Order of two Bloch levels at X in a tetragonal lattice with space group P4₂cm

A particle in the infinite continuum has H = −∇² + V, with

V = −0.4 C₁ + 0.8 C₂ − 0.4 C₃
C₁ = cos x + cos y
C₂ = sin x sin y sin z
C₃ = sin 2x sin y cos z + sin x sin 2y cos z

The coordinates are the phases bᵢ·r of the cell's reciprocal basis, so ∇² = ∂x² + ∂y² + 1.5∂z², with energies in units of ħ²b₁²/2m. Reciprocal vectors G = (h, j, l) have integer entries, and |G|² = h² + j² + 1.5l².

At Bloch vector k = (1/2, 0, 0), sector A is even under (x, y, z) → (x, −y, z + π), and odd under (−x, y, z + π). Sector B is even under (−x, y, z + π) and (x, −y, z + π). Bound their lowest levels, E_A and E_B, and Δ = E_B − E_A.

Bounds and percentage ranges are rounded outwards (lower limits down, upper ones up), and each term in a sum's upper bound is rounded up. Percentages and bounds on Δ come from the printed numbers.

Term by term V ≥ −(0.4×2 + 0.8×1 + 0.4×2) = −2.4, and subdividing the cell proves V ≥ v = −1.29.

Sector A has symmetrized waves of kinetic energy 0.25, 1.25, 2.25, …, of which nine are needed.

function | kinetic energy t | mean square
f₁ = sin(x/2) | 0.25 | 1/2
f₂ = sin(x/2) cos y | 1.25 | 1/4
f₃ = sin(3x/2) | 2.25 | 1/2
f₄ = cos(x/2) sin y sin z | 2.75 | 1/8
f₅ = cos(3x/2) sin y sin z | 4.75 | 1/8
f₆ = cos(3x/2) sin y cos z | 4.75 | 1/8
f₇ = cos(x/2) sin 2y cos z | 5.75 | 1/8
f₈ = cos(3x/2) sin 2y cos z | 7.75 | 1/8
f₉ = cos(5x/2) sin y cos z | 8.75 | 1/8

C₁f₁ = −(1/2) f₁ + f₂ + (1/2) f₃
C₂f₁ = (1/2) f₄ − (1/2) f₅
C₃f₁ = (1/2) f₆ + (1/2) f₇ − (1/2) f₈ − (1/2) f₉
Vf₁ = 0.2 f₁ − 0.4 f₂ − 0.2 f₃ + 0.4 f₄ − 0.4 f₅ − 0.2 f₆ − 0.2 f₇ + 0.2 f₈ + 0.2 f₉

So f₁ has energy θ = 0.25 + 0.2 = 0.45, and squared couplings (after normalization) w₂ = 0.4²/2 = 0.08, w₃ = 0.2² = 0.04, w₄ = 0.4²/4 = 0.04, w₅ = 0.4²/4 = 0.04, w₆ = 0.2²/4 = 0.01, w₇ = 0.2²/4 = 0.01, w₈ = 0.2²/4 = 0.01 and w₉ = 0.2²/4 = 0.01. W = V − v is nonnegative with mean 1.49 in f₁, so Cauchy–Schwarz gives W ≥ |Wf₁⟩⟨Wf₁|/⟨f₁, Wf₁⟩ (Aronszajn). This rank-one term lifts the lowest level of −∇² + v from −1.04 to at least E, for any E between that and the next level, −0.04, at which Σ w/(t + v − E) ≤ 1.49²/(E + 1.04) − 1.49. At E = −0.14 the left side is 0.08/0.1 + 0.04/1.1 + 0.04/1.6 + 0.05/3.6 + 0.01/4.6 + 0.01/6.6 + 0.01/7.6 ≤ 0.800 + 0.037 + 0.025 + 0.014 + 0.003 + 0.002 + 0.002 = 0.883 and the right is at least 0.976, so E_A ≥ −0.14. V averages 0.2 in f₂, so f₁ + u f₂ has energy (0.45 − 0.4 u + 0.725 u²)/(1 + 0.5 u²), and u = 0.37 gives E_A ≤ 0.38.

Sector B starts at t = 0.25, 1.25, 2.25, …, of which nine are needed.

function | t | mean square
g₁ = cos(x/2) | 0.25 | 1/2
g₂ = cos(x/2) cos y | 1.25 | 1/4
g₃ = cos(3x/2) | 2.25 | 1/2
g₄ = sin(x/2) sin y sin z | 2.75 | 1/8
g₅ = sin(3x/2) sin y cos z | 4.75 | 1/8
g₆ = sin(3x/2) sin y sin z | 4.75 | 1/8
g₇ = sin(x/2) sin 2y cos z | 5.75 | 1/8
g₈ = sin(3x/2) sin 2y cos z | 7.75 | 1/8
g₉ = sin(5x/2) sin y cos z | 8.75 | 1/8

C₁g₁ = (1/2) g₁ + g₂ + (1/2) g₃
C₂g₁ = (1/2) g₄ + (1/2) g₆
C₃g₁ = (1/2) g₅ + (1/2) g₇ + (1/2) g₈ + (1/2) g₉
Vg₁ = −0.2 g₁ − 0.4 g₂ − 0.2 g₃ + 0.4 g₄ − 0.2 g₅ + 0.4 g₆ − 0.2 g₇ − 0.2 g₈ − 0.2 g₉

Here θ = 0.25 − 0.2 = 0.05, and w₂ = 0.4²/2 = 0.08, w₃ = 0.2² = 0.04, w₄ = 0.4²/4 = 0.04, w₅ = 0.2²/4 = 0.01, w₆ = 0.4²/4 = 0.04, w₇ = 0.2²/4 = 0.01, w₈ = 0.2²/4 = 0.01 and w₉ = 0.2²/4 = 0.01. Now W has mean 1.09, and E = −0.27 lies between −1.04 and −0.04. The sum is 0.08/0.23 + 0.04/1.23 + 0.04/1.73 + 0.05/3.73 + 0.01/4.73 + 0.01/6.73 + 0.01/7.73 ≤ 0.348 + 0.033 + 0.024 + 0.014 + 0.003 + 0.002 + 0.002 = 0.426, against 1.09²/0.77 − 1.09 ≥ 0.452, so E_B ≥ −0.27. V averages −0.2 in g₂, so g₁ + u g₂ has energy (0.05 − 0.4 u + 0.525 u²)/(1 + 0.5 u²), and u = 0.37 gives E_B ≤ −0.02.

So far −0.65 ≤ Δ ≤ 0.12, which leaves the order open. Now let P project on a sector's n functions of least kinetic energy, listed above or not. Ritz's upper bound ignores the rest. Schur's lower bound keeps the couplings to them, but lowers V to −1.29 among them. Aronszajn's lowers W = V + 1.29 ≥ 0 to WP(PWP)⁻¹PW, and also bounds the second level, which Temple's inequality needs.

sector | n | Ritz (upper) | Schur | Aronszajn | Temple | (upper − best lower)/splitting | time
A | 1 | 0.45 | −0.19 | −0.14 | −15.37 | 152% | 5 ms
A | 3 | 0.356 | 0.290 | 0.296 | 0.227 | 15% | 4 ms
A | 7 | 0.333 | 0.313 | 0.314 | 0.268 | 4.9% | 5 ms
A | 18 | 0.3209 | 0.3181 | 0.3181 | 0.3042 | 0.72% | 6 ms
A | 40 | 0.318593 | 0.318525 | 0.318525 | 0.317841 | 0.017% | 10 ms
A | 89 | 0.31853128 | 0.31853096 | 0.31853096 | 0.31852459 | 8.2×10⁻⁵% | 25 ms
B | 1 | 0.05 | −0.32 | −0.27 | −1.17 | 82% | 4 ms
B | 3 | −0.040 | −0.085 | −0.083 | −0.156 | 11% | 4 ms
B | 7 | −0.053 | −0.075 | −0.075 | −0.134 | 5.7% | 5 ms
B | 18 | −0.0665 | −0.0708 | −0.0707 | −0.0926 | 1.1% | 6 ms
B | 40 | −0.070116 | −0.070186 | −0.070185 | −0.070876 | 0.018% | 10 ms
B | 89 | −0.07017885 | −0.07017913 | −0.07017912 | −0.07018481 | 6.9×10⁻⁵% | 25 ms

Hence −0.38871040 ≤ Δ ≤ −0.38870981, and B is lower. Among all the levels at this k (uncertified), E_A is band 2 and E_B is band 1.

First-order perturbation theory gives Δ = −0.4. Second order gives 0.45 − 0.08/1 − 0.04/2 − 0.04/2.5 − 0.05/4.5 − 0.01/5.5 − 0.01/7.5 − 0.01/8.5 ≈ 0.318561 for A, which is provably too high, by 0.0076% to 0.0078% of |Δ|. For B it gives 0.05 − 0.08/1 − 0.04/2 − 0.04/2.5 − 0.05/4.5 − 0.01/5.5 − 0.01/7.5 − 0.01/8.5 ≈ −0.081439, which is provably too low, by about 2.9% of |Δ|.

Against E_B ≈ −0.07018, at n = 7 the Ritz value, −0.05342, is 0.01676 too high and the Schur bound, −0.07491, is 0.00473 too low. The omitted part of the state has mean kinetic energy 5.3 and mean potential −0.2 (uncertified), where the bound assumes −1.29. Giving every omitted function the least of their kinetic energies, 4.75, makes the Schur bound −0.07920, which multiplies its error by 1.9. Using the floor −2.4 instead makes the Schur bound −0.08342, which multiplies its error by 2.8.